Density-matrix bounds for dioxirane (CH₂O₂) as its C–H bonds stretch, (8e, 8o)

The model geometry is C2v, with these bond lengths in Å: each C–O 1.37; O1–O2 1.47; each C–H 1.09. Angle: H1–C–O1 117°. Dihedral: H1–C–O1–O2 about −109°. From there C–H1 and C–H2 are set to r = 0.9, 1.09, 1.3, 1.6, 1.9, 2.2 and 2.7 Å, the pieces moving rigidly. At each point H is the Coulomb Hamiltonian of 8 electrons in the 8 natural orbitals of a ¹A₁ CASSCF/cc-pVDZ solution, with 8 inner orbitals (4 a₁, 1 a₂, 2 b₁, 1 b₂) kept full. This finite model is defined by its integrals in double precision, and its lower bounds say nothing about the continuum.

Orbitals at 1.09 Å (C2v labels; main atomic weights):
1 (a₁): σ(C–O, C–H); C 2s 46%, H 1s 30%
2 (b₂): σ(C–H); C 2p 54%, H 1s 45%
3 (a₁): σ(C–O); O 2p 51%, C 2p 34%
4 (b₁): σ(C–O); O 2p 64%, C 2p 35%
5 (b₁): σ*(C–O); C 2p 58%, O 2p 32%
6 (a₁): σ*(C–O, C–H); C 2s 47%, O 2p 18%, H 1s 18%
7 (b₂): σ*(C–H); H 1s 52%, C 2p 37%
8 (a₁): σ*(C–O, C–H); C 2p 41%, H 1s 36%, non-valence 10%

E(r) is H's lowest singlet eigenvalue, in millihartree (mEh) from −188.618 hartree. The correlation energy will mean its depth below the restricted Hartree–Fock solution of H that is reached from Φ, the closed-shell determinant of these orbitals with most weight in that state. How do the lower bounds hold up along this path, and do MP2 or coupled cluster fall below them?

Energy bounds are rounded outwards (lower ones down, upper ones up), and MP2, CCSD and CCSD(T) energies towards E. The bounds' gaps, and the percentages that follow, come from the printed numbers.

⟨H⟩ is linear in the one- and two-electron density matrices (the moments), so its minimum under conditions that every state obeys is a lower bound, here certified in interval arithmetic. The minimizing moments are called the optimum. With annihilators a, occupations n = a†a and their total N, ⟨B†B⟩ ≥ 0 for any linear combination B of monomials aa (D), a†a† (Q) or a†a (G). For aaa (T1) or a†aa (T2), the three-electron terms cancel in ⟨B†B + BB†⟩ ≥ 0. The moments are spin-invariant, and obey the sum rules ⟨X(N − 8)⟩ = ⟨XS_z⟩ = 0 for X = 1 or a†a.

Full CI gives the trial state Ψ (¹A₁), which is numerically exact, so the gaps below are the lower bounds' own slack.
r | natural occupations | weight of Φ | correlation energy | E ≤
0.9 Å | 1.99 1.99 1.98 1.97 0.03 0.02 0.01 0.01 | 0.96 | 82.6 | −14.328
1.09 Å | 1.98 1.98 1.98 1.97 0.03 0.02 0.02 0.02 | 0.95 | 92.8 | −93.293
1.3 Å | 1.98 1.97 1.97 1.96 0.04 0.03 0.03 0.02 | 0.94 | 107 | −62.221
1.6 Å | 1.98 1.96 1.94 1.90 0.10 0.06 0.03 0.02 | 0.90 | 131 | 32.700
1.9 Å | 1.98 1.96 1.89 1.75 0.26 0.10 0.03 0.02 | 0.80 | 163 | 114.822
2.2 Å | 1.98 1.97 1.90 1.36 0.64 0.09 0.03 0.02 | 0.62 | 212 | 155.951
2.7 Å | 1.98 1.97 1.94 1.05 0.95 0.05 0.03 0.02 | 0.50 | 298 | 159.834

Lower bounds, with each gap as a share of the correlation energy:
r | DQ | DQG | DQG+T1 | DQG+T1+T2
0.9 Å | −298 (343%) | −25.46 (13%) | −16.63 (2.8%) | −14.467 (0.17%)
1.09 Å | −419 (351%) | −106.62 (14%) | −95.99 (2.9%) | −93.498 (0.22%)
1.3 Å | −428 (342%) | −77.75 (15%) | −65.63 (3.2%) | −62.524 (0.28%)
1.6 Å | −366 (304%) | 14.11 (14%) | 27.88 (3.7%) | 32.219 (0.37%)
1.9 Å | −332 (274%) | 93.5 (13%) | 108.52 (3.9%) | 114.152 (0.41%)
2.2 Å | −354 (241%) | 136.53 (9.2%) | 150.17 (2.7%) | 155.343 (0.29%)
2.7 Å | −382 (182%) | 150.46 (3.1%) | 157.68 (0.72%) | 159.682 (0.051%)
mean seconds | 0.05 | 0.09 | 0.2 | 1.4

Next is the DQG optimum, uncertified. An eigenvalue is the least value of a condition's mean square over B with coefficients of norm 1 (– if above −10⁻⁵).
r | DQG gap | largest difference from Ψ's occupations | T1 eigenvalue | T2 eigenvalue | gap closed by T1
0.9 Å | 11.132 | 0.0045 | −0.0053 | −0.0094 | 79%
1.09 Å | 13.327 | 0.0071 | −0.0078 | −0.014 | 80%
1.3 Å | 15.529 | 0.0066 | −0.010 | −0.017 | 78%
1.6 Å | 18.59 | 0.0089 | −0.013 | −0.021 | 74%
1.9 Å | 21.322 | 0.011 | −0.015 | −0.024 | 70%
2.2 Å | 19.421 | 0.056 | −0.014 | −0.023 | 70%
2.7 Å | 9.374 | 0.019 | −0.011 | −0.018 | 77%

At 1.09 Å, Ψ has the leading weights |22220000⟩ 0.954, |22202000⟩ 0.0076, |22111100⟩ 0.0051 (digits are occupations of that point's natural orbitals, in order). The DQG optimum violates T1, for example on orbitals 1 [σ(C–O, C–H)], 2 [σ(C–H)], 5 [σ*(C–O)], 6 [σ*(C–O, C–H)] and 7 [σ*(C–H)]. Take B₁ = a₆↑a₅↓a₂↑ and B₂ = a₇↑a₅↓a₁↑ (braces are anticommutators).
rounded mean of | Ψ | DQG
{B₁†, B₁} = n₂↑n₅↓n₆↑ + (1−n₂↑)(1−n₅↓)(1−n₆↑) = 1 − n₂↑ − n₅↓ − n₆↑ + n₂↑n₅↓ + n₂↑n₆↑ + n₅↓n₆↑ | 0.0129 | 0.0137
{B₂†, B₂} = n₁↑n₅↓n₇↑ + (1−n₁↑)(1−n₅↓)(1−n₇↑) | 0.0059 | −0.0003
{B₁†, B₂} = [n₅↓ + (1−n₅↓)]a†₂↑a†₆↑a₇↑a₁↑ = a†₂↑a†₆↑a₇↑a₁↑ | −0.0048 | −0.0053
The last column's −0.0003 for B₂ is already impossible, and the cross term makes it worse. For B = B₁ + 2B₂, ⟨B†B + BB†⟩ = 0.0137 − 4×0.0003 − 4×0.0053 = −0.0087, against 0.0173 in Ψ. Alone, this 2×2 block gives E ≥ −106.51, closing 0.8% of the gap.

That optimum also violates T2, for example on orbitals 1 [σ(C–O, C–H)], 2 [σ(C–H)], 5 [σ*(C–O)], 6 [σ*(C–O, C–H)] and 7 [σ*(C–H)]. Take B₁ = a†₇↓a₆↓a₅↑ and B₂ = a†₂↓a₅↑a₁↓.
rounded mean of | Ψ | DQG
{B₁†, B₁} = n₅↑n₆↓(1−n₇↓) + (1−n₅↑)(1−n₆↓)n₇↓ = n₇↓ + n₅↑n₆↓ − n₅↑n₇↓ − n₆↓n₇↓ | 0.0130 | 0.0145
{B₂†, B₂} = n₁↓(1−n₂↓)n₅↑ + (1−n₁↓)n₂↓(1−n₅↑) | 0.0071 | −0.0005
{B₁†, B₂} = −[n₅↑ + (1−n₅↑)]a†₂↓a†₆↓a₇↓a₁↓ = −a†₂↓a†₆↓a₇↓a₁↓ | 0.0048 | 0.0053
The last column's −0.0005 for B₂ is already impossible, and the cross term makes it worse. For B = B₁ − 2B₂, ⟨B†B + BB†⟩ = 0.0145 − 4×0.0005 − 4×0.0053 = −0.0087, against 0.0222 in Ψ. Alone, this 2×2 block gives E ≥ −106.58, closing 0.3% of the gap.

At 1.9 Å, where the DQG gap is largest in mEh, Ψ has the leading weights |22220000⟩ 0.802, |22202000⟩ 0.079, |22111100⟩ 0.059. The DQG optimum violates T2, for example on orbitals 3 [σ(C–H)] and 5, 6 [σ*(C–H)]. Take B₁ = a†₃↓a₅↑a₃↑ and B₂ = a†₆↓a₆↑a₅↑.
rounded mean of | Ψ | DQG
{B₁†, B₁} = n₃↑(1−n₃↓)n₅↑ + (1−n₃↑)n₃↓(1−n₅↑) = n₃↓ − n₃↑n₃↓ + n₃↑n₅↑ − n₃↓n₅↑ | 0.0203 | 0.0134
{B₂†, B₂} = n₅↑n₆↑(1−n₆↓) + (1−n₅↑)(1−n₆↑)n₆↓ | 0.0048 | −0.0002
{B₁†, B₂} = −[n₅↑ + (1−n₅↑)]a†₃↑a†₆↓a₆↑a₃↓ = −a†₃↑a†₆↓a₆↑a₃↓ | −0.0080 | −0.0102
The last column's −0.0002 for B₂ is already impossible, and the cross term makes it worse. For B = B₁ + B₂, ⟨B†B + BB†⟩ = 0.0134 − 0.0002 − 2×0.0102 = −0.0072, against 0.0091 in Ψ. Alone, this 2×2 block gives E ≥ 93.8, closing 1.4% of the gap.

That optimum also violates T1, for example on orbitals 4 [σ(C–H)] and 5, 6 [σ*(C–H)]. Take B₁ = a₆↑a₅↓a₄↑ and B₂ = a₆↑a₅↑a₄↓.
rounded mean of | Ψ | DQG
{B₁†, B₁} = n₄↑n₅↓n₆↑ + (1−n₄↑)(1−n₅↓)(1−n₆↑) = 1 − n₄↑ − n₅↓ − n₆↑ + n₄↑n₅↓ + n₄↑n₆↑ + n₅↓n₆↑ | 0.0192 | 0.0120
{B₂†, B₂} = n₄↓n₅↑n₆↑ + (1−n₄↓)(1−n₅↑)(1−n₆↑) | 0.0046 | 0.0017
{B₁†, B₂} = [n₆↑ + (1−n₆↑)]a†₄↑a†₅↓a₅↑a₄↓ = a†₄↑a†₅↓a₅↑a₄↓ | 0.0080 | 0.0102
In the last column the cross term's size exceeds the Cauchy–Schwarz limit √(0.0120×0.0017) = 0.0045. For B = B₁ − B₂, ⟨B†B + BB†⟩ = 0.0120 + 0.0017 − 2×0.0102 = −0.0067, against 0.0078 in Ψ. Alone, this 2×2 block gains next to nothing.

At 2.7 Å, Ψ has the leading weights |22220000⟩ 0.498, |22202000⟩ 0.449, |22020200⟩ 0.012. The DQG optimum violates T1, for example on orbitals 2 [σ(C–O)], 3, 6 [on C] and 7 [σ*(C–O)]. Take B₁ = a₇↑a₆↓a₆↑, B₂ = a₇↑a₃↓a₃↑ and B₃ = a₇↑a₂↓a₂↑.
rounded mean of | Ψ | DQG
{B₁†, B₁} = n₆↑n₆↓n₇↑ + (1−n₆↑)(1−n₆↓)(1−n₇↑) = 1 − n₆↑ − n₆↓ − n₇↑ + n₆↑n₆↓ + n₆↑n₇↑ + n₆↓n₇↑ | 0.9573 | 0.9519
{B₂†, B₂} = n₃↑n₃↓n₇↑ + (1−n₃↑)(1−n₃↓)(1−n₇↑) | 0.0356 | 0.0264
{B₃†, B₃} = n₂↑n₂↓n₇↑ + (1−n₂↑)(1−n₂↓)(1−n₇↑) | 0.0052 | 0.0008
{B₁†, B₂} = [n₇↑ + (1−n₇↑)]a†₆↑a†₆↓a₃↓a₃↑ = a†₆↑a†₆↓a₃↓a₃↑ | −0.1483 | −0.1487
{B₁†, B₃} = [n₇↑ + (1−n₇↑)]a†₆↑a†₆↓a₂↓a₂↑ = a†₆↑a†₆↓a₂↓a₂↑ | −0.0026 | −0.0024
{B₂†, B₃} = [n₇↑ + (1−n₇↑)]a†₃↑a†₃↓a₂↓a₂↑ = a†₃↑a†₃↓a₂↓a₂↑ | 0.0049 | 0.0077
For B = B₁ + 5B₂ − 6B₃, the last column gives ⟨B†B + BB†⟩ = 0.9519 + 25×0.0264 + 36×0.0008 − 10×0.1487 + 12×0.0024 − 60×0.0077 = −0.2795, against 0.2887 in Ψ. Alone, this 3×3 block, the better of two tried, gives E ≥ 150.71, closing 2.7% of the gap.

MP2, CCSD (iterated from the CISD amplitudes) and CCSD(T) are floating-point values for the same H, on the restricted Hartree–Fock solution that Φ relaxes to. A value below a lower bound is marked with the first rung that shows it. A ? means that the printed bounds do not decide. Unmarked values lie above E.
r | HOMO–LUMO gap (hartree) | MP2 | CCSD | CCSD(T)
0.9 Å | 1.12 | 5.5 | −13.91 | −14.236
1.09 Å | 1.12 | −70.2 | −92.74 | −93.167
1.3 Å | 0.93 | −33.9 | −61.40 | −62.01
1.6 Å | 0.62 | 72.8 | 34.45 | 33.23
1.9 Å | 0.41 | 175.2 | 118.2 | 115.61
2.2 Å | 0.27 | 247.5 | 155.47 ? | 152.7 < DQG+T1+T2
2.7 Å | 0.14 | 218.1 | 160.93 | 158.48 < DQG+T1+T2
CCSD(T) is below this H's exact energy at 2.2 Å and 2.7 Å, at 2.2 Å by at least 155.343 − 152.7 = 2.643 mEh (1.2% of the correlation energy).

One point's lower bound and another's upper bound enclose E(2.7 Å) − E(1.09 Å), which the trial energies put at 253.127.
conditions | at least | at most | width over that
DQG | 150.46 − (−93.293) = 243.753 | 159.834 − (−106.62) = 266.454 | 9.0%
DQG+T1 | 157.68 − (−93.293) = 250.973 | 159.834 − (−95.99) = 255.824 | 1.9%
DQG+T1+T2 | 159.682 − (−93.293) = 252.975 | 159.834 − (−93.498) = 253.332 | 0.14%
DQG proves that 1.09 Å is the lowest of these points in this orbital space, whereas DQ cannot rule out 0.9 Å, 1.3 Å, 1.6 Å, 1.9 Å, 2.2 Å or 2.7 Å.